A one-dimensional mixture of three Bose gases with contact repulsion

Spinless particles fill an infinite line, with ħ = 1, total density 1 and pair potentials λc δ(x − x′). We bound the ground-state energy per particle, E, at λ = 0.05, 0.1, 1 and 5.

Species | Density | Mass | c with A | c with B | c with C
A (boson) | 0.5 | 1 | 4 | 3 | 2
B (boson) | 0.1 | 1 | 3 | 8 | 4
C (boson) | 0.4 | 1 | 2 | 4 | 6

Bounds on E and e(γ) are rounded outwards (lower ones down, upper ones up). Gaps come from the printed numbers.

A Lieb–Liniger gas of density n, inverse mass μ and coupling g has the energy density μn³e(γ)/2, with γ = g/(μn). Here e rises from γ at weak coupling to π²/3, and is enclosed from its integral equation, at the unrounded γ. The lowest state of any symmetry is bosonic, so this is a lower bound for any set of species that share μ and g. Split H into such pieces, where the μ's of those that hold a species add to at most its 1/mass, and the g's of those that hold a pair to at most its λc. The pieces' energies add to a lower bound.

λ | Piece | n | μ | g | γ | e(γ) ≥ | Energy
0.05 | ABC | 1 | 0.47 | 0.1 | 0.213 | 0.1740 | 0.04089
0.05 | AB | 0.6 | 0.24 | 0.05 | 0.347 | 0.2681 | 0.00695
0.05 | BC | 0.5 | 0.276 | 0.1 | 0.725 | 0.4963 | 0.00856
0.05 | A | 0.5 | 0.29 | 0.05 | 0.345 | 0.2665 | 0.00483
0.05 | B | 0.1 | 0.014 | 0.15 | 107 | 3.170 | 0.00002
0.05 | C | 0.4 | 0.254 | 0.1 | 0.984 | 0.6314 | 0.00513
So E ≥ 0.0663.
0.1 | ABC | 1 | 0.49 | 0.2 | 0.408 | 0.3081 | 0.07548
0.1 | AB | 0.6 | 0.25 | 0.1 | 0.667 | 0.4640 | 0.01253
0.1 | BC | 0.5 | 0.26 | 0.2 | 1.54 | 0.8778 | 0.01426
0.1 | A | 0.5 | 0.26 | 0.1 | 0.769 | 0.5206 | 0.00846
0.1 | C | 0.4 | 0.25 | 0.2 | 2.00 | 1.050 | 0.00840
So E ≥ 0.1191. Unused coupling: BB 0.3.
1 | ABC | 1 | 0.7 | 2 | 2.86 | 1.313 | 0.4596
1 | AB | 0.6 | 0.15 | 1 | 11.1 | 2.383 | 0.0386
1 | BC | 0.5 | 0.15 | 2 | 26.7 | 2.849 | 0.0267
1 | A | 0.5 | 0.15 | 1 | 13.3 | 2.501 | 0.0234
1 | C | 0.4 | 0.15 | 2 | 33.3 | 2.929 | 0.0141
So E ≥ 0.562. Unused coupling: BB 3.
5 | ABC | 1 | 1 | 10 | 10.0 | 2.310 | 1.1550
So E ≥ 1.155. Unused coupling: AA 10, AB 5, BB 30, BC 10, CC 20.

From above, a group of species shares one Lieb–Liniger wavefunction, with μ averaged over its particles and g over its pairs. Groups that overlap are independent, and add the mean field λc n n′ for each two of their species.

λ | Group | n | μ | g | γ | e(γ) ≤ | Energy
0.05 | A | 0.5 | 1 | 0.2 | 0.400 | 0.3030 | 0.01894
0.05 | BC | 0.5 | 1 | 0.272 | 0.544 | 0.3927 | 0.02454
Mean field adds 0.02750, so E ≤ 0.0710.
0.1 | A | 0.5 | 1 | 0.4 | 0.800 | 0.5372 | 0.03358
0.1 | BC | 0.5 | 1 | 0.544 | 1.09 | 0.6816 | 0.04260
Mean field adds 0.05500, so E ≤ 0.1312.
1 | ABC | 1 | 1 | 3.46 | 3.46 | 1.467 | 0.7335
So E ≤ 0.734.
5 | ABC | 1 | 1 | 17.3 | 17.3 | 2.652 | 1.3260
So E ≤ 1.326.

Method | λ = 0.05 | λ = 0.1 | λ = 1 | λ = 5
E ≥, pieces of one species (0.03 s per λ) | 0.0360 | 0.0622 | 0.218 | 0.288
E ≥, pieces of up to two species (0.05 s) | 0.0637 | 0.1136 | 0.495 | 0.870
E ≥, pieces of up to three species (0.07 s) | 0.0663 | 0.1191 | 0.562 | 1.155
E ≤, all independent | 0.0716 | 0.1333 | 0.929 | 3.839
E ≤, one group | 0.0722 | 0.1337 | 0.734 | 1.326
E ≤, all apart | 0.1021 | 0.1851 | 0.881 | 1.409
E ≤, best grouping | 0.0710 | 0.1312 | 0.734 | 1.326
best gap/upper bound | 6.6% | 9.2% | 23% | 13%